Rydberg blockade on a 23-site patch of the maple-leaf lattice, at detuning Δ = 6

23 atoms sit on a triangular grid of spacing 1 (dots are empty):
 .   .   .   1   .
   2   3   4   5   .
 6   7   .   8   9
  10  11  12  13  14
15  16  17  18   .
  19   .  20  21   .
 .   .  22  23   .
A radius of 1.9 blockades 78 pairs. No such pair may be doubly excited. In units of half the Rabi frequency, H = −Σ σˣᵢ − Δk on the allowed configurations, where k counts excited atoms and Δ = 6. Bound the lowest energy E₀.

Bounds, including those on Hψ/ψ, ⟨k⟩ and the cliques' levels, are rounded outwards (lower ones down, upper ones up). Widths come from the printed bounds.

Keeping the blockade only inside the cliques {1,4,5}, {2,3,6,7}, {8,9,13,14}, {10,15,16,19}, {11,12,17,18}, {20,21,22,23} enlarges the space, which can only lower the energy. Each clique is then a superatom whose drive grows as √size, with lowest level −(6 + √(36 + 4×4))/2 > −6.606 and −(6 + √(36 + 4×3))/2 > −6.465, so E₀ ≥ −5×6.606 − 6.465 = −39.495.

Off-diagonal elements are ≤ 0, so E₀ ≥ min Hψ/ψ for any ψ > 0 (Barta). The N(k) configurations with k excitations leave at most F(k) atoms free to be excited. Take ψ = 1.7ᵏ. Then Hψ/ψ (last column) is lowest for an excited set that leaves the most free:
k | N | such a set | its free atoms | F | −k/1.7 − 6k − 1.7F ≥
0 | 1 | {} | {1…23} | 23 | −39.1
1 | 23 | {1} | {2,6,7,9…23} | 18 | −37.19
2 | 175 | {5,14} | {2,3,6,7,10,11,12,15,16,17,19…23} | 15 | −38.68
3 | 545 | {5,14,23} | {2,3,6,7,10,11,12,15,16,17,19} | 11 | −38.47
4 | 695 | {1,2,9,15} | {17,18,20,21,22,23} | 6 | −36.56
5 | 336 | {1,2,9,11,19} | {20,21,23} | 3 | −38.05
6 | 50 | {1,2,9,11,19,20} | {} | 0 | −39.53
So this ψ gives E₀ ≥ −39.53. From above, ψ = 6.4ᵏ weights the rows by N×40.96ᵏ, mostly k = 5 (14.0%) and k = 6 (85.3%). The unrounded weights give ⟨k⟩ ≥ 5.845, so E₀ ≤ −(6 + 2/6.4)⟨k⟩ ≤ −36.89.

Now let ψ be any function of k. Barta gives E₀ ≥ −38.81 if every ratio r(k) = ψ(k+1)/ψ(k) has F(k)r(k) ≤ 38.81 − 6k − k/r(k−1). Rounding each down:
  r(0) = 38.81/23 → 1.687
  r(1) = (38.81 − 6 − 1/1.687)/18 → 1.789
  r(2) = (38.81 − 12 − 2/1.789)/15 → 1.712
  r(3) = (38.81 − 18 − 3/1.712)/11 → 1.732
  r(4) = (38.81 − 24 − 4/1.732)/6 → 2.083
  r(5) = (38.81 − 30 − 5/2.083)/3 → 2.136
and finally 38.81 − 36 − 6/2.136 ≈ 0.0010 ≥ 0. This is a tridiagonal eigenproblem with squared off-diagonals (k+1)F(k) = 23, 36, 45, 44, 30, 18. Rayleigh's upper bound replaces F(k) by its mean (k+1)N(k+1)/N(k), giving 23, 2²×175/23 ≈ 30.4, 3²×545/175 ≈ 28.0, 4²×695/545 ≈ 20.4, 5²×336/695 ≈ 12.1, 6²×50/336 ≈ 5.36.

Barta's and Rayleigh's bounds, each optimized separately, with parameters counted after symmetry and widths relative to the 1.717 that driving provably gains below −36:
  ψ(k), from the two tridiagonal eigenvalues (6 parameters): [−38.8087, −36.9106], 111%
  a factor per excited atom (23 parameters, 0.1 s): [−39.3470, −37.6456], 99.1%
  × a function of k (28 parameters): [−38.7668, −37.6457], 65%
  × a factor per free atom (51 parameters, 0.6 s): [−37.8975, −37.6996], 12%
  eigenvector (all 1825 configurations): [−37.7171, −37.7170]

Eigenvectors also give E₀ ≥ −36.2851 at Δ = 5.75 and −39.1538 at 6.25. By concavity in Δ, the ground state's ⟨k⟩ lies between 4(37.717 − 36.2851) = 5.7276 and 4(39.1538 − 37.717) = 5.7472. So a measurement finds one of the 50 maximum independent sets with probability ≥ ⟨k⟩ − 5 ≥ 0.7276 (numerically 0.77).